Ising wheel of seven spins with a uniform cavity mode

With Pauli matrices X, Y, Z, and no cut-off on the quanta, whose energy is the unit,
H = h + a†a + gV(a + a†), g = 0.3,
h = 0.5(X₁ + X₂ + X₃ + X₄ + X₅ + X₆ + X₇) + Z₁Z₂ + Z₁Z₃ + Z₁Z₄ + Z₁Z₅ + Z₁Z₆ + Z₁Z₇ + Z₂Z₃ + Z₂Z₇ + Z₃Z₄ + Z₄Z₅ + Z₅Z₆ + Z₆Z₇,
V = Z₁ + Z₂ + Z₃ + Z₄ + Z₅ + Z₆ + Z₇.
Enclose the lowest energy E.

Bounds are rounded outwards (lower ones down, upper ones up). Gaps come from the printed numbers.

h has the lowest level −6.980484. With |A|² = A†A, dropping |a + gV|² leaves h − 0.09V² ≥ −7.100, where
V² = 7 + 2(Z₁Z₂ + Z₁Z₃ + Z₁Z₄ + Z₁Z₅ + Z₁Z₆ + Z₁Z₇ + Z₂Z₃ + Z₂Z₄ + Z₂Z₅ + Z₂Z₆ + Z₂Z₇ + Z₃Z₄ + Z₃Z₅ + Z₃Z₆ + Z₃Z₇ + Z₄Z₅ + Z₄Z₆ + Z₄Z₇ + Z₅Z₆ + Z₅Z₇ + Z₆Z₇).
The bound ignores the commutators
C = [h, V] = −i(Y₁ + Y₂ + Y₃ + Y₄ + Y₅ + Y₆ + Y₇),
D = [V, C] = −2(X₁ + X₂ + X₃ + X₄ + X₅ + X₆ + X₇),
C†C = 7 + 2(Y₁Y₂ + Y₁Y₃ + Y₁Y₄ + Y₁Y₅ + Y₁Y₆ + Y₁Y₇ + Y₂Y₃ + Y₂Y₄ + Y₂Y₅ + Y₂Y₆ + Y₂Y₇ + Y₃Y₄ + Y₃Y₅ + Y₃Y₆ + Y₃Y₇ + Y₄Y₅ + Y₄Y₆ + Y₄Y₇ + Y₅Y₆ + Y₅Y₇ + Y₆Y₇).

Eigenstates have ⟨[H, Va]⟩ = ⟨(C − V)a − gV²⟩ = 0. Adding cg times this and its adjoint turns the square into |a + g(1 − c)V − gcC|², and leaves h − g²[(1 + c²)V² − c(1 − c)D + c²C†C]. Its lowest level, a lower bound on E for any c, is at least −7.059 at c = 0.1, −7.051 at 0.15, −7.049 at 0.2, −7.055 at 0.25 and −7.069 at 0.3 (near the best of eleven values tried, 50 ms in all). For c = 0.2 the operator is
h − 0.0936V² + 0.0144D − 0.0036C†C = −0.6804 + 0.4712(X₁ + X₂ + X₃ + X₄ + X₅ + X₆ + X₇) − 0.0072(Y₁Y₂ + Y₁Y₃ + Y₁Y₄ + Y₁Y₅ + Y₁Y₆ + Y₁Y₇ + Y₂Y₃ + Y₂Y₄ + Y₂Y₅ + Y₂Y₆ + Y₂Y₇ + Y₃Y₄ + Y₃Y₅ + Y₃Y₆ + Y₃Y₇ + Y₄Y₅ + Y₄Y₆ + Y₄Y₇ + Y₅Y₆ + Y₅Y₇ + Y₆Y₇) + 0.8128(Z₁Z₂ + Z₁Z₃ + Z₁Z₄ + Z₁Z₅ + Z₁Z₆ + Z₁Z₇ + Z₂Z₃ + Z₂Z₇ + Z₃Z₄ + Z₄Z₅ + Z₅Z₆ + Z₆Z₇) − 0.1872(Z₂Z₄ + Z₂Z₅ + Z₂Z₆ + Z₃Z₅ + Z₃Z₆ + Z₃Z₇ + Z₄Z₆ + Z₄Z₇ + Z₅Z₇).

The adiabatic bound works with the coordinate q = (a + a†)/2 instead. The zero-point energy of an oscillator of frequency κ gives a†a ≥ (1 − κ²)q² − (1 − κ)/2, and what is left can be minimized at each q. The lowest level of h + 0.6qV is concave in q, so it lies above its chords, and its slope is at most 4.2 in size. At q = 0, ±0.4, …, ±2.8 it is at least −6.981, −7.024, −7.139, −7.307, −7.511, −7.773, −8.42, −9.345. With κ = 0.7 the worst piece is −6.981 − 0.1075q + 0.51q² − 0.15, at q ≈ 0.105, so E ≥ −7.137. A finer and wider grid gives −7.081 at κ = 0.8, and a coherent state at q = 0 gives E ≤ −6.980.

Ritz gives −7.0198 with 1 quantum, −7.021636 with 2 and −7.0217304 with 4. From below, E ≥ x if every 128×128 pivot Fₙ = h + n − x − (n + 1)g²VFₙ₊₁⁻¹V is positive, where a completed square shows Fₙ ≥ n/2 for large n. With that and Ritz at 26 quanta, E is in [−7.0217308, −7.0217307] (0.4 s). Relative to the shift from h's level (≈ 0.0412) the gaps are 190% (square), 66% (commutator) and 144% (adiabatic).

uncertified means | h | V² | D | C†C
lowest level at c = 0 | −6.98 | 1.38 | 6.21 | 8.94
at c = 0.2 | −6.98 | 1.32 | 5.98 | 8.98
Ritz state, with ⟨a†a⟩ ≈ 0.018 | −6.95 | 1.30 | 5.84 | 9.15

As g varies, with the lower bounds on the left:
g | square | commutator (c) | adiabatic (κ) | E | coherent state
0.075 | −6.988 | −6.985 (0.2) | −6.988 (0.985) | [−6.983, −6.982] | −6.980
0.15 | −7.010 | −6.998 (0.2) | −7.006 (0.95) | [−6.991, −6.990] | −6.980
0.225 | −7.047 | −7.019 (0.2) | −7.041 (0.88) | [−7.004, −7.003] | −6.980
0.3 | −7.100 | −7.049 (0.2) | −7.081 (0.8) | [−7.022, −7.021] | −6.980
0.45 | −7.274 | −7.142 (0.2) | −7.258 (0.45) | [−7.079, −7.078] | −6.980
0.6 | −9.482 | −9.445 (0.05) | −9.840 (0.05) | [−9.361, −9.360] | −9.339